The spin of six strongly repelling electrons on a seven-site cluster with 16 bonds

The seven sites have one orbital each, and the 16 bonds are 1–2–…–7, 1–4, 1–6, 1–7, 2–4, 2–6, 2–7, 3–7, 4–6, 4–7 and 5–7. The Hamiltonian is H = −t Σ hᵢⱼ + U Σ nᵢ↑nᵢ↓, where hᵢⱼ = Σσ (c†ᵢσ cⱼσ + h.c.) hops along a bond. Here t = −1, so energies are in units of |t|.

This finite Hubbard model holds six electrons, and E(S) is its lowest energy with total spin S. Which spin does the ground state have at large U, and from which U on can that be proved?

Each U that suffices for the proof is rounded up, as are bounds marked ≤, and any U up to which a trial state wins is rounded down. Ratios and percentages come from the printed numbers.

The one-electron levels are −2, −1.61803, −1 (twice), 0.20871, 0.61803 and 4.79129. The fully polarized state fills the lowest six, for an energy of −4.7913 at any U. There is one hole, and the product of the matrix elements −t is positive around every loop, so Nagaoka's theorem puts that state among the lowest at U = ∞. Let T be the hopping, P project on states with no doubly occupied site, and Q = 1 − P. At U = ∞ only PTP is left.

S | multiplets in P | in Q | lowest of T | lowest of PTP
0 | 35 | 455 | −9.2361 | −3.5449
1 | 63 | 525 | −9.2361 | −4.2364
2 | 35 | 105 | −7.4093 | −4.5732
3 | 7 | 0 | −4.7913 | −4.7913

The septet wins at U = ∞, and since that state feels no repulsion, its energy E* ≈ −4.7913 is an upper bound at every U. For another spin, let γ be the height of PTP above E*, and κ the depth of T below E*, so that Q(H − E*)Q ≥ U − κ. With B = QTP, the Schur complement shows that this spin lies above E* once U > κ + ‖B(PTP − E*)⁻¹B†‖, and more crudely once U > κ + ‖B‖²/γ. For S = 2 the crude value is about 2.6180 + 20.00/0.2181. Keeping all of QHQ gives the exact U at which the spin passes E*. Each value is rounded up and verified (0.4 s in all), and covers every larger U.

S | κ | γ | ‖B‖² | U that suffices: crude | with the resolvent | with all of QHQ
0 | 4.4448 | 1.2464 | 29.08 | 27.8 | 16.9 | 10.4
1 | 4.4448 | 0.5549 | 26.69 | 52.6 | 23.9 | 17.8
2 | 2.6180 | 0.2181 | 20.00 | 94.4 | 25.4 | 21.2

So the ground state is a septet for every U ≥ 21.2. The crude test asks for 4.5 times that, and the resolvent for 1.20 times. Trial states show where full polarization fails. Moving the top electron to the lowest orbital with its spin reversed gains 2.6180, and costs U times the double occupancy Σ⟨nᵢ↑⟩⟨nᵢ↓⟩ = 0.874×0.200 + 2×0.565×0.200 + 2×0.798×0.200 ≈ 0.720. A Gutzwiller factor g on the doubly occupied amplitudes trades one for the other.

g | ⟨T⟩ − E* ≤ | double occupancy ≤ | beats E* for U <
1 | −2.6180 | 0.71996 | 3.63
0.7 | −2.4500 | 0.55748 | 4.39
0.5 | −1.9761 | 0.39126 | 5.05
0.3 | −0.9395 | 0.18791 | 4.99
0.2 | −0.1702 | 0.09325 | 1.82
0.1 | 0.7129 | 0.02507 | never

The best state with one reversed spin beats E* up to U = 21.1. The threshold for full polarization therefore lies between 21.1 and 21.2. The table's best Gutzwiller state gets to 24% of the latter. Uncertified values of E(S) − E*, for the spins that depend on U, are:

U | S = 0 | S = 1 | S = 2
1 | −3.325 | −3.440 | −1.958
2 | −2.457 | −2.634 | −1.441
5 | −0.990 | −1.221 | −0.637
10 | −0.043 | −0.404 | −0.232
20 | 0.568 | 0.061 | −0.012
50 | 0.970 | 0.354 | 0.124
100 | 1.108 | 0.454 | 0.171

Other electron numbers N < 7 go the same way.

N | E* | other S | κ | γ | ‖B‖² | U with the resolvent | with all of QHQ
2 | −3.6180 (S = 1) | 0 | 0.3820 | 0.2641 | 19.84 | 8.1 | 4.1
3 | −4.7402 (S = 1/2) | 3/2 | −0.1222 | 0.1222 | 0.00 | 0 | 0
4 | −5.6180 (S = 2) | 0 | 1.6181 | 0.3021 | 25.84 | 15.6 | 11.1
4 | the same | 1 | 1.0000 | 0.0957 | 23.15 | 31 | 26.9
5 | −5.4093 (S = 5/2) | 1/2 | 2.8268 | 0.2875 | 27.27 | 22.4 | 17.3
5 | the same | 3/2 | 2.2087 | 0.0953 | 22.77 | 37.9 | 33.6